Weighted clusters for the spin-1/2 J–Q model on the pendant-spin fluorite net, J = (1, 1, 1), Q = 1

Spins 1/2 sit on the infinite fluorite net with one extra site hanging from every site. Its 3D cell has six sites (A, B1, B2, C, D1, D2), and B1(−1,0,0) is B1 shifted by (−1,0,0) cells. Each cell's eleven bonds form three symmetry classes:
class 1, J₁ = 1: A–B1, A–B1(−1,0,0), A–B1(0,−1,0), A–B1(0,0,1), A–B2, A–B2(1,0,0), A–B2(0,1,0), A–B2(0,0,−1) (making a connected net)
class 2, J₂ = 1: A–C (to the pendant sites, making dimers)
class 3, J₃ = 1: B1–D2, B2–D1 (to the pendant sites, making dimers)
H = Σ J Sᵢ·Sⱼ − Q Σ R counts each bond once, with Q = 1 and ħ = 1. Each cell has a term R on the rings A–B1(0,−1,0)–A(1,−1,0)–B2(1,0,0), A–B1–A(0,1,0)–B2(0,1,0), A–B1–A(1,0,0)–B2(1,0,0), A–B1(0,0,1)–A(0,0,1)–B2, A–B1(0,0,1)–A(0,1,1)–B2(0,1,0) and A–B1(0,0,1)–A(1,0,1)–B2(1,0,0). On a ring 1–2–3–4, R = Π₁₂Π₃₄ + Π₁₄Π₂₃, with the singlet projector Πᵢⱼ = 1/4 − Sᵢ·Sⱼ. Bound the ground-state energy per site, e.

Bounds are rounded outwards (lower ones down, upper ones up). Unless stated otherwise, gaps and percentages come from the printed numbers.

Let c₁, c₂, c₃ be the means of ⟨S·S⟩ over each class and r that of ⟨R⟩ over the rings. Then e = (4/3)c₁ + (1/6)c₂ + (1/3)c₃ − r. One bond has S·S = −3/4, 1/4 at total spin 0, 1, with levels −0.75, 0.25. R lies between 0 and 3/2. Term by term, e ≥ −(11/6) × 0.75 − 1.5 = −2.8750.

Any state bounds e from above. These repeat a unit along the given cell vectors, perhaps with commuting or disjoint gates on top, so that interval arithmetic can evaluate them on the infinite lattice.
optimized unit | repeated by | e ≤
six unentangled spins | (1,0,0) (0,1,0) (0,0,1) | −0.9583
one 16-site and two 1-site clusters | (1,0,0) (1,−1,1) (0,1,2) | −1.0581
one 16-site and two 1-site clusters joined by three 4-site gates | (1,0,0) (1,−1,1) (0,1,2) | −1.1024

For Anderson's cluster bound, spread one cell's total couplings, 8 for c₁, 1 for c₂, 2 for c₃ and −6 for r, over the matching terms in a cluster, to make an operator W. Averaged over its symmetry copies, ⟨W⟩ = 6e in the ground state, so e ≥ λ/6 for its lowest eigenvalue λ. The weights can be tuned, and other terms added with weights that cancel over equivalent places, since neither changes that average. These are five of 22 clusters tried with tuned weights, each the best trade-off of bound and simplicity in its size range, except III, picked as a weaker contrast:
I, a class-1 square with four of its 20 neighbours: A, B1, A(1,0,0), B2(1,0,0), D2, D1(1,0,0), C, C(1,0,0)
II, B1 with its five neighbours and five further sites: B1, A, D2, C, A(1,0,0), A(0,1,0), A(0,0,−1), B2(1,0,0), B2(0,1,0), B2(0,0,−1), B2
III, a class-1 square with eight of its 20 neighbours: A, B1, A(1,0,0), B2(1,0,0), D2, D1(1,0,0), C, C(1,0,0), B2, B1(1,0,0), B1(−1,0,0), B2(2,0,0)
IV, a class-1 bond with eleven of its twelve neighbours: A, B1, C, D2, B2(1,0,0), B2(0,1,0), B2(0,0,−1), A(1,0,0), A(0,1,0), A(0,0,−1), B1(−1,0,0), B1(0,−1,0), B1(0,0,1)
V, A with its nine neighbours and four further sites: A, B1, B2, B1(−1,0,0), B1(0,−1,0), B1(0,0,1), C, B2(1,0,0), B2(0,1,0), B2(0,0,−1), D1, A(−1,0,0), A(0,−1,0), A(0,0,1)

The table has certified lower bounds on e, with the number of free weights in brackets. The gap is from a row's best bound to the best trial state's energy, relative to 0.9774, that state's depth below the infinite-temperature energy −0.125.
cluster | sites | bonds by class | equal weights | tuned weights | added pair terms | added four-site terms | gap | seconds
I | 8 | 4+2+2 | −2.1803 | none free | none free | none free | 110% | <0.1
II | 11 | 11+1+1 | −1.8068 | −1.4134 (4) | −1.4008 (9) | −1.3901 (43) | 29% | 2
III | 12 | 8+2+2 | −1.8897 | −1.5875 (1) | −1.5694 (3) | −1.5572 (13) | 47% | 0.7
IV | 13 | 13+1+1 | −1.7488 | −1.3248 (4) | −1.2883 (12) | −1.2682 (128)* | 17% | 44
V | 14 | 14+1+1 | −1.7268 | −1.2987 (5) | −1.2513 (18) | not run | 15% | 5
A * marks a search that stopped early. On V, tuned weights close 69% of the gap from −1.7268 and added pair terms 7.6%. The 11 sites of II beat the 12 of III by 0.1671.

Number the sites of V from 1 to 14. Each row's terms share its weight evenly.
for | terms | equal weight | mean in a ground state of that W | tuned weight
c₁ | 1–2 | 4/7 | −0.111 | 2.2
c₁ | 1–3 | 4/7 | −0.615 | 0.5
c₁ | 1–4, 1–5, 1–6 | 12/7 | −0.166 | 2.8
c₁ | 1–8, 1–9, 1–10 | 12/7 | −0.111 | 6.7
c₁ | 3–12, 3–13, 3–14 | 12/7 | −0.166 | −0.5
c₁ | 4–12, 5–13, 6–14 | 12/7 | −0.713 | −3.7
c₂ | 1–7 | 1 | −0.146 | 1
c₃ | 3–11 | 2 | −0.194 | 2
r | 1–6–14–3, 12–4–1–3, 13–5–1–3 | −6 | 1.238 | −6
Equal weights let c₁ be −0.713 on 4–12 but −0.111 on the equivalent 1–8. Tuning gives these two terms the weights −1.2 and 2.2, and both means become −0.284 in a mixture of the tuned W's lowest states. For total Sᶻ = 3, 4, 5, 6, 7, W's lowest levels are −7.7921, −7.7921, −7.7921, −4.7559, 2.7500, and no other sector goes below the least of them. With these rounded weights, interval Cholesky factorization proves W ≥ −7.7922, so e ≥ −1.2987.

That optimum still tells apart operators that the lattice makes equivalent. Added terms equalize the sets (a), (b) and (c) in turn, each the best of up to four tried, using eight of the 13 further free weights.
set | added terms | mean just before its turn | weight
(a) | S·S on 2–4, 2–5, 2–6 | 0.235 | 0.72
(a) | S·S on 3–8, 3–9, 3–10 | 0.135 | −4.23
(a) | S·S on 4–5, 4–6, 5–6 | 0.224 | 1.37
(a) | S·S on 8–9, 8–10, 9–10 | 0.250 | 2.14
(b) | S·S on 2–7 | 0.244 | 0.1
(b) | S·S on 3–7 | 0.202 | −1.72
(b) | S·S on 4–7, 5–7, 6–7 | 0.226 | 0.09
(b) | S·S on 7–8, 7–9, 7–10 | 0.230 | 1.53
(c) | S·S on 2–8, 2–9, 2–10 | 0.234 | 1.2
(c) | S·S on 3–4, 3–5, 3–6 | 0.210 | −2.7
(c) | S·S on 4–9, 4–10, 5–8, 5–10, 6–8, 6–9 | 0.223 | 1.5
The nine earlier weights are now 2.64, −0.68, 3.72, 7.72, −1.73, −3.67, 1, 2, −6. With this rounding, W ≥ −7.5353, so e ≥ −1.2559, a gain of 0.0428. With unrounded weights, the three steps bring 79.4%, 12.3% and 8.3% of the gain. The table's −1.2513 comes from a separate certificate, with all 18 free weights tuned to seven decimals.

The best lower bound is the table's entry for V with added pair terms, whose certificate isn't printed. So −1.2513 ≤ e ≤ −1.1024, which is 0.1441 to 0.2930 below the unentangled state's −0.9583.
uncertified mean | optimum of cluster V | best trial state | difference × coefficient in e
c₁ | −0.2933 | −0.2791 | 0.0189
c₂ | −0.2185 | −0.2648 | −0.0077
c₃ | −0.3863 | −0.3258 | 0.0202
r | 0.6950 | 0.5776 | 0.1174
The last column adds up to 0.1488, which differs from cluster V's gap of 0.1489 owing to rounding.

Retuning cluster IV, without added terms, at other values of Q gives these bounds, beside its uncertified means:
Q | e ≥ | c₁ | c₂ | c₃ | r
0.25 | −0.7841 | −0.31 | −0.30 | −0.47 | 0.68
0.5 | −0.9576 | −0.31 | −0.26 | −0.45 | 0.71
0.75 | −1.1379 | −0.30 | −0.23 | −0.43 | 0.74
1.25 | −1.5163 | −0.29 | −0.20 | −0.40 | 0.77
1.5 | −1.7109 | −0.28 | −0.19 | −0.39 | 0.78
2 | −2.1058 | −0.27 | −0.17 | −0.37 | 0.79
Used as a trial state at another Q, the original ground state has energy e + (−r)(Q − 1), which can't be below that row's bound. Since e ≤ −1.1024, Q = 2 gives r ≤ (−2.1058 + 1.1024)/(−1) ≤ 1.004 and Q = 0.25 gives r ≥ (−0.7841 + 1.1024)/0.75 ≥ 0.424.